Sharing the kinetic energy among the terms of the potential ln r + r⁶

In the continuum in three dimensions, H = −∇² + V(r) (ħ = 1, mass ½), with V(r) = ln r + r⁶. Bound the lowest level E for ℓ = 1, ℓ = 3 and ℓ = 5 by splitting H into two one-term problems. Errors, in brackets, are relative to the kinetic energy.

Bounds are rounded outwards (lower ones down, upper ones up), and the scaled levels ε are rounded down. Errors come from the printed numbers.

Give each term a share x of T = −∇². The lowest level of a sum is at least the sum of the lowest levels, which by scaling are [ε − ½ ln(1/x)] for ln r and x^(3/4) ε for r⁶. Each ε is the level for coefficients of unit size. It depends on λ, where the centrifugal term is (λ² − ¼)/r². Validated node counts bound ε from below. The best shares make ⟨T⟩ equal in the pieces' own ground states. Next, λ²/r² can have its own shares y, so that a piece's kinetic part is proportional to x(−d²/dr² − 1/(4r²)) + yλ²/r², and its own λ is λ√(y/x). The best y make the pieces agree on ⟨1/r²⟩ too. Moments are uncertified, as is a piece's slack, which is its energy in the true state minus its lowest level. Errors are measured from the middle of the true level's interval.

For ℓ = 1, λ = 1.5, and the true level has 8.3782 < E < 8.3783, ⟨T⟩ ≈ 6.48 and ⟨1/r²⟩ ≈ 1.57. With ε = 1.64114 and 8.46549, equal shares give 1.295 + 5.034, or E ≥ 6.32 (32%), and ⟨T⟩ ≈ 1.00 and 7.55. Shares 0.0772 and 0.9228 give 0.3605 + 7.9704, or E ≥ 8.330 (0.74%), with ⟨T⟩ ≈ 6.48 and 6.48, and ⟨1/r²⟩ ≈ 1.95 and 1.54. With both kinds of share:
term | x | y | own λ | ε | level | ⟨1/r²⟩ | share of slack
ln r | 0.036 | 0.111 | 2.6339 | 2.0541 | 0.3920 | 1.57 | 96%
r⁶ | 0.964 | 0.889 | 1.4405 | 8.19724 | 7.9749 | 1.57 | 4%
This sums to E ≥ 8.366 (0.19%), so y removes 75% of the error. The radial function r exp(−½(r/b)²) has ⟨H⟩ ≈ 2.5/b² + 0.351578 + ln b + 39.375b⁶. At b = 0.612 that is 6.675 − 0.139 + 2.069, so E ≤ 8.61 (3.6%). The radial function r exp(−½(r/b)^2.7) has ⟨H⟩ ≈ 4.27857/b² + 0.119451 + ln b + 6.96506b⁶. At b = 0.812 that is 6.4891 − 0.0888 + 1.9965, so E ≤ 8.397 (0.29%).

For ℓ = 3, λ = 3.5, and the true level has 19.04330 < E < 19.04331, ⟨T⟩ ≈ 14.3 and ⟨1/r²⟩ ≈ 0.847. With ε = 2.28414 and 18.9027, equal shares give 1.94 + 11.24, or E ≥ 13.1 (42%), and ⟨T⟩ ≈ 1.00 and 16.9. Shares 0.035 and 0.965 give 0.6079 + 18.4043, or E ≥ 19.012 (0.22%), with ⟨T⟩ ≈ 14.3 and 14.3, and ⟨1/r²⟩ ≈ 0.969 and 0.844. With both kinds of share:
term | x | y | own λ | ε | level | ⟨1/r²⟩
ln r | 0.013 | 0.0433 | 6.3876 | 2.8062 | 0.63480 | 0.848
r⁶ | 0.987 | 0.9567 | 3.4459 | 18.5866 | 18.40508 | 0.847
This sums to E ≥ 19.0398 (0.025%), so y removes 89% of the error. The radial function r³ exp(−½(r/b)^2.7) has ⟨H⟩ ≈ 8.68689/b² + 0.387607 + ln b + 20.6113b⁶. At b = 0.779 that is 14.3149 + 0.1379 + 4.6061, so E ≤ 19.059 (0.11%).

For ℓ = 5, λ = 5.5, and the true level has 31.98241 < E < 31.98242, ⟨T⟩ ≈ 23.9 and ⟨1/r²⟩ ≈ 0.635. With ε = 2.67263 and 31.7192, equal shares give 2.33 + 18.86, or E ≥ 21.1 (46%), and ⟨T⟩ ≈ 1.00 and 28.3. Shares 0.0209 and 0.9791 give 0.7386 + 31.2207, or E ≥ 31.959 (0.098%), with ⟨T⟩ ≈ 23.9 and 23.9, and ⟨1/r²⟩ ≈ 0.700 and 0.634. With both kinds of share:
term | x | y | own λ | ε | level | ⟨1/r²⟩
ln r | 0.0067 | 0.0244 | 10.496 | 3.26286 | 0.76004 | 0.635
r⁶ | 0.9933 | 0.9756 | 5.4508 | 31.3786 | 31.22079 | 0.635
This sums to E ≥ 31.9808 (0.0068%), so y removes 93% of the error. The radial function r⁵ exp(−½(r/b)^2.8) has ⟨H⟩ ≈ 14.6491/b² + 0.508496 + ln b + 34.0166b⁶. At b = 0.782 that is 23.9551 + 0.2626 + 7.7791, so E ≤ 31.997 (0.061%).